A lower bound on the ¹S energy of V¹⁷⁺ from three moments of the distance between electrons

In V¹⁷⁺, N = 6 electrons move around a fixed nucleus of charge Z = 23. In atomic units their nonrelativistic Hamiltonian is H = Σ h_i + Σ 1/r_ij, with h = −½∇² − Z/r and the second sum over the 15 pairs. We bound E, the lowest energy with total spin S = 0, orbital angular momentum L = 0 and even parity, in the continuum and not just in a basis set. H conserves those and the z components of S and L, so we fix them all. States and levels of H always mean those of this sector. Working is shown rounded, but the final bounds have been verified in interval arithmetic from the exact integrals. Bounds on E are rounded outwards, and the windows between them come from the printed numbers. Some other working uses unrounded values, so its last digits may not match, and a number printed as zero may only be small.

Shells and pairs
The levels of h are −Z²/2n², which is −264.5 for the K shell (1s) and −66.125 for the L shell (2s and 2p). Call everything orthogonal to them external, or X. There h ≥ −Z²/18 = −29.4. The lowest occupation of the shells is K²L⁴, with a one-electron energy of −(3/2)Z² = −793.5. It has two ¹S terms, from the configurations A = 1s² 2s² 2p² and B = 1s² 2p⁴.

The mean of any function of r₁₂ in a pair state is a combination of the direct and exchange radial integrals F^k and G^k of its k-th Legendre component. For Z = 1 these are:
integral | r₁₂ | 1/r₁₂ | 1/r₁₂²
F⁰(1s,1s) | 35/16 | 5/8 | 2/3
F⁰(1s,2s) | 1007/162 | 17/81 | 0.09007
G⁰(1s,2s) | −896/19683 | 16/729 | 512/10935
F⁰(1s,2p) | 2549/486 | 59/243 | 0.08833
G¹(1s,2p) | −896/2187 | 112/2187 | 256/3645
F⁰(2s,2s) | 2167/256 | 77/512 | 4/105
F⁰(2s,2p) | 2001/256 | 83/512 | 17/420
G¹(2s,2p) | −837/256 | 45/512 | 3/56
F⁰(2p,2p) | 1815/256 | 93/512 | 11/210
F²(2p,2p) | −165/256 | 45/512 | 2/21

They scale as 1/Z, Z and Z². Here are the pair states at Z = 23, with the mean number of pairs that the ¹S terms have in each.
pair | number in A | number in B | integrals | ⟨r₁₂⟩ | ⟨1/r₁₂⟩ | ⟨1/r₁₂²⟩
1s² ¹S | 1 | 1 | F⁰ | 0.09511 | 14.38 | 352.7
1s2s ¹S | 1 | 0 | F⁰ + G⁰ | 0.2683 | 5.332 | 72.41
1s2s ³S | 3 | 0 | F⁰ − G⁰ | 0.2722 | 4.322 | 22.88
1s2p ¹P° | 1 | 2 | F⁰ + (1/3)G¹ | 0.2221 | 5.977 | 59.11
1s2p ³P° | 3 | 6 | F⁰ − (1/3)G¹ | 0.2340 | 5.192 | 34.34
2s² ¹S | 1 | 0 | F⁰ | 0.3680 | 3.459 | 20.15
2s2p ¹P° | 1 | 0 | F⁰ + (1/3)G¹ | 0.2925 | 4.402 | 30.86
2s2p ³P° | 3 | 0 | F⁰ − (1/3)G¹ | 0.3872 | 3.055 | 11.97
2p² ¹S | 1 | 4/3 | F⁰ + (2/5)F² | 0.2970 | 4.986 | 47.86
2p² ³P | 0 | 3 | F⁰ − (1/5)F² | 0.3139 | 3.773 | 17.63
2p² ¹D | 0 | 5/3 | F⁰ + (1/25)F² | 0.3071 | 4.259 | 29.72
The pairs 2s² ¹S and 2p² ¹S have the same symmetry. The element between them, −G¹(2s,2p)/√3, is 0.08207 for r₁₂, −1.167 for 1/r₁₂ and −16.36 for 1/r₁₂². That is all that connects A and B, with a factor 2√3/3.

The upper bound
Summed over the pairs, the repulsion is 14.38 + 5.332 + 3·4.322 + 5.977 + 3·5.192 + 3.459 + 4.402 + 3·3.055 + 4.986 = 76.2 in A, likewise 82.5 in B, and −1.3 between them. The lower eigenvalue of that matrix is 76.0, so the hydrogenic state has the energy −717.5. With Z − q in place of Z in its orbitals, it has −(3/2)(Z² − q²) + 3.303(Z − q). That is least at q = 1.10, and gives E ≤ −719.3. Hydrogenic orbitals with the separate charges 22.7 for 1s, 21.4 for 2s and 20.3 for 2p, made orthogonal in order of n, give E ≤ −720.2 from A alone.

A first lower bound
Bazley's inequality says that 1/r₁₂ ≥ Π(Π r₁₂ Π)⁻¹Π for any projector Π on pair states. For each pair we may choose Π according to where the other electrons are, since that commutes with everything that acts on the pair. Take Π to project on the KK, KL or LL pair states, whichever makes the number of K electrons 2. The resulting Hamiltonian conserves the occupation of the shells. With two K electrons, each pair within the K and L shells keeps a repulsion of 1/⟨r₁₂⟩. The exception is 2s² ¹S with 2p² ¹S, whose 2 × 2 matrix has to be inverted. That gives them 2.896 and 3.588, with −0.8000 between them. All other pairs keep nothing.

In K²L⁴ the repulsion kept is 10.51 + 3.727 + 3·3.673 + 4.502 + 3·4.274 + 2.896 + 3.419 + 3·2.582 + 3.588 = 60.2 in A, likewise 64.9 in B, and −0.9 between them. The lower eigenvalue of that matrix is 60.1, which gives an energy of −733.4. In K²L³X, the K and L electrons must have spin 1/2. Of such terms, 1s² 2s² 2p with 1s² 2p³ ²P° keeps the least repulsion, 10.51 + 3.727 + 3·3.673 + (1/2)·4.502 + (3/2)·4.274 + 2.896 + (1/2)·3.419 + (3/2)·2.582 = 42.4 in 1s² 2s² 2p, likewise 46.4 in 1s² 2p³, and −0.7 between them. The lower eigenvalue of that matrix is 42.3. In the same way, each other occupation that occurs in the sector has a floor under its energy.
occupation | one-electron energy ≥ | lowest term | repulsion kept | floor
K²L³X | −756.8 | 1s² 2s² 2p with 1s² 2p³ ²P° | 42.3 | −714.5
K²L²X² | −720.0 | 1s² 2s² with 1s² 2p² ¹S | 28.0 | −692.1
KL⁵ | −595.1 | – | 0 | −595.1
KL⁴X | −558.4 | – | 0 | −558.4
KL³X² | −521.7 | – | 0 | −521.7
L⁶ | −396.8 | – | 0 | −396.8
L⁵X | −360.0 | – | 0 | −360.0
L⁴X² | −323.3 | – | 0 | −323.3
Of the remaining occupations that symmetry doesn't rule out, K²LX³ has the lowest floor, −665.4.
Every floor is higher, so E ≥ −733.5.

Spending the spare energy
The other occupations have energy to spare, and we can trade it for more repulsion in the lowest one. Write V = 1/r₁₂, W = Π(Π r₁₂ Π)⁻¹Π and Q = 1 − Π. Bazley's inequality loses Δ = ΠVΠ − W. For any operator Y, expanding (1 − r₁₂Y)†V(1 − r₁₂Y) ≥ 0 gives V ≥ Y + Y† − Y†r₁₂Y. With Y = (1 − τ)W + τVΠ, that is V ≥ ΠVΠ − (1 − τ)²Δ + τ(QVΠ + ΠVQ). The last term takes the pair out of Π, and we remove it by completing a square with any κ > 0:
V ≥ ΠVΠ − (1 − τ)²Δ − τ²σ²/κ − κQ, where σ² = ΠV²Π − (ΠVΠ)².
The best τ is Δκ/(Δκ + σ²), which recovers τΔ. In return, a pair that is outside Π now attracts with strength κ. We use this only where the other electrons' shells are those of K²L⁴ less a pair in Π, with its own κ and τ for KK, KL and LL pairs, and keep Bazley's inequality elsewhere.

For example, 1s2p ³P° has Δ = 5.192 − 1/0.2340 = 0.918 and σ² = 34.34 − 5.192² = 7.39. For small κ a class of pairs recovers about κΔ²/σ². Summed over the pairs:
pairs | Δ | σ² | Δ²/σ² in A
KK | 3.86 | 146 | 0.10
KL | 7.78 in A, 8.46 in B | 102 in A, 91.1 in B | 0.59
LL | 4.36 in A, 5.30 in B, −0.424 between | 47.8 in A, 58.3 in B, −7.51 between | 0.40

Each other occupation pays for every pair whose removal leaves the same shells as removing a pair from K²L⁴. Its spare energy, the height of its floor above −733.4, has to cover both that payment and the gain in the bound.
occupation | spare energy | payment
K²L³X | 19.0 | 2κ_KL + 3κ_LL
K²L²X² | 41.4 | κ_LL
KL⁵ | 138.3 | 5κ_KK + 10κ_KL
KL⁴X | 175.1 | κ_KK + 4κ_KL
KL³X² | 211.8 | κ_KL
L⁶ | 336.7 | 15κ_KK
L⁵X | 373.4 | 5κ_KK
L⁴X² | 410.2 | κ_KK

The occupation with the least to spare for each payment is K²L³X. A unit of its spare energy buys at first 0.59/2 = 0.30 from KL pairs or 0.40/3 = 0.13 from LL pairs. It pays nothing for KK pairs, so only the other occupations limit κ_KK. We optimize the prices in several forms, to two digits, and note which occupation has the least left over.
form | κ_KK | κ_KL | κ_LL | least left over | gain
all equal | 3.2 | 3.2 | 3.2 | K²L³X | 2.8
only KK pairs | 22 | 0 | 0 | L⁶ | 1.4
only KK and KL pairs | 11 | 7.6 | 0 | K²L³X | 3.7
only KK and LL pairs | 22 | 0 | 5.3 | K²L³X | 2.8
all free | 16 | 5.2 | 1.5 | K²L³X | 3.9

The proof
KK pairs: σ²/κ is 146/16 = 9.13, so take τ = 0.30 ≈ 3.86/(3.86 + 9.13). The loss is 0.70²·3.86 + 0.30²·9.13 = 2.71.
KL pairs: σ²/κ is 102/5.2 = 19.6, so take τ = 0.28 ≈ 7.78/(7.78 + 19.6). The loss is 0.72²·7.78 + 0.28²·19.6 = 5.57 in A, 5.76 in B.
LL pairs: σ²/κ is 47.8/1.5 = 31.9, so take τ = 0.12 ≈ 4.36/(4.36 + 31.9). The loss is 0.88²·4.36 + 0.12²·31.9 = 3.84 in A, 4.66 in B, −0.400 between.
So K²L⁴ keeps a repulsion of 64.1 in A, 69.4 in B and −0.9 between them, with the lower eigenvalue 64.0, for an energy of −729.5. After paying, the lowest other floors are −714.5 − 2·5.2 − 3·1.5 = −729.4 for K²L³X, −595.1 − 5·16 − 10·5.2 = −727.1 for KL⁵ and −692.1 − 1.5 = −693.6 for K²L²X².

Result
−729.6 ≤ E ≤ −720.2. The window of 9.4 is 12% of the hydrogenic state's repulsion, where Bazley's inequality alone left 13.3.